Particular solutions in a notched octagon

The vertices are A(0, 0), B(3, 0), C(6, 3), D(5, 5), E(3, 5), F(1, 4), G(0, 3) and H(2, 2), anticlockwise. Enclose the lowest eigenvalues of the continuum −∇² with hard walls.

Bounds are rounded outwards (lower ones down, upper ones up), and the relative error ε is rounded up.

In polar coordinates about a corner, with θ = 0 on the next side and continuous across the polygon, write [ν] = J_ν(1.11r) sin νθ. If ν is a multiple of 180°/angle, this vanishes on both adjacent sides. The sum u of the terms below solves −∇²u = 1.11²u exactly, and is fitted to be small on the walls. Every fit starts from an accurate finite-element estimate of the level.

corner | angle | terms | r, θ at (3.5, 3) | value there
A | 45° | 1.37[4] | 4.610, 40.6° | 0.1641
B | 135° | −0.5[4/3] − 0.6[8/3] | 3.041, 35.5° | −0.3799
C | 108.43° | 0.51[1.660] + 0.7[3.320] | 2.500, 63.4° | 0.1776
D | 116.57° | 2.27[1.544] + 3.54[3.088] | 2.500, 53.1° | 1.3895
E | 153.43° | 1.24[1.173] − 1.28[2.346] | 2.062, 77.5° | 0.6942
F | 161.57° | −0.27[1.114] + 0.5[2.228] − 0.76[3.342] | 2.693, 113.2° | −0.3596
G | 71.57° | −3.74[2.515] | 3.500, 26.6° | −1.5468
H | 288.43° | 1.11[0.624] − 0.22[1.248] − 1.18[1.872] − 0.19[2.496] − 2.63[3.120] | 1.803, 168.7° | 0.8612

side | u at its midpoint, corner by corner | proved bound on its size along the side
AB | −0.144 − 0.638 − 0.252 + 0.144 + 1.703 − 0.815 = −0.002 | 0.039
BC | 0.525 − 0.985 + 0.122 + 0.140 − 0.216 + 0.418 = 0.004 | 0.034
CD | 0.0085 − 0.0352 + 0.6560 − 0.3285 + 0.4706 − 0.7693 = 0.0021 | 0.020
DE | −0.0761 + 0.0581 + 0.2877 − 0.1938 − 0.6917 + 0.6283 = 0.0125 | 0.018
EF | −0.542 + 0.057 + 0.172 + 0.842 − 0.490 − 0.008 = 0.031 | 0.034
FG | −0.199 + 0.200 − 0.192 + 0.742 − 0.069 − 0.494 = −0.012 | 0.029
GH | −0.179 + 0.052 − 0.287 + 0.808 − 0.382 − 0.027 = −0.015 | 0.029
HA | 0.0073 − 0.2522 − 0.5380 − 0.4896 + 0.0665 + 1.1988 = −0.0072 | 0.017

On the disc of radius 1.75 about (3.5, 3), the angular mean of u is 1.000 J₀(1.11r), whose square integrates to 1.000²π×1.75²(J₀² + J₁²), with J₀ = 0.257 and J₁ = 0.580 at the rim. So ‖u‖ ≥ 1.96. Then ε = (wall maximum)√area/‖u‖ ≤ 0.039√19/1.96 ≤ 0.087, and Moler–Payne puts a level between 1.11²/(1 ± ε), in [1.13, 1.35]. It is λ₁, since finite elements prove λ₂ ≥ 2.70. Longer sums, with the wavenumber refitted, give:

terms | relative error ε | lower | upper | time
24 | 0.032 | 1.201 | 1.282 | 0.4 s
32 | 0.0029 | 1.2372 | 1.2445 | 0.4 s
40 | 0.00032 | 1.24049 | 1.24130 | 0.4 s
48 | 0.00012 | 1.24074 | 1.24105 | 0.5 s

With one corner left out and all 40 terms placed at the others, ε is 0.84 without H (ν = 0.624), 0.029 without E (ν = 1.173), 0.015 without B (ν = 4/3), 0.011 without D (ν = 1.544), 0.0098 without F (ν = 1.114), 0.0081 without C (ν = 1.660), 0.00038 without A (ν = 4) and 0.00036 without G (ν = 2.515).

Higher levels are enclosed in the same way, and numbered by finite-element bounds on their neighbours.

level | the one before ≤ | the next ≥ | ε, 48 terms | enclosure
2 | 1.25 | 3.02 | 0.00017 | 2.74631 to 2.74725
3 | 2.75 | 4.30 | 0.00035 | 3.0612 to 3.0635
4 | 3.07 | 5.00 | 0.00037 | 4.3757 to 4.3790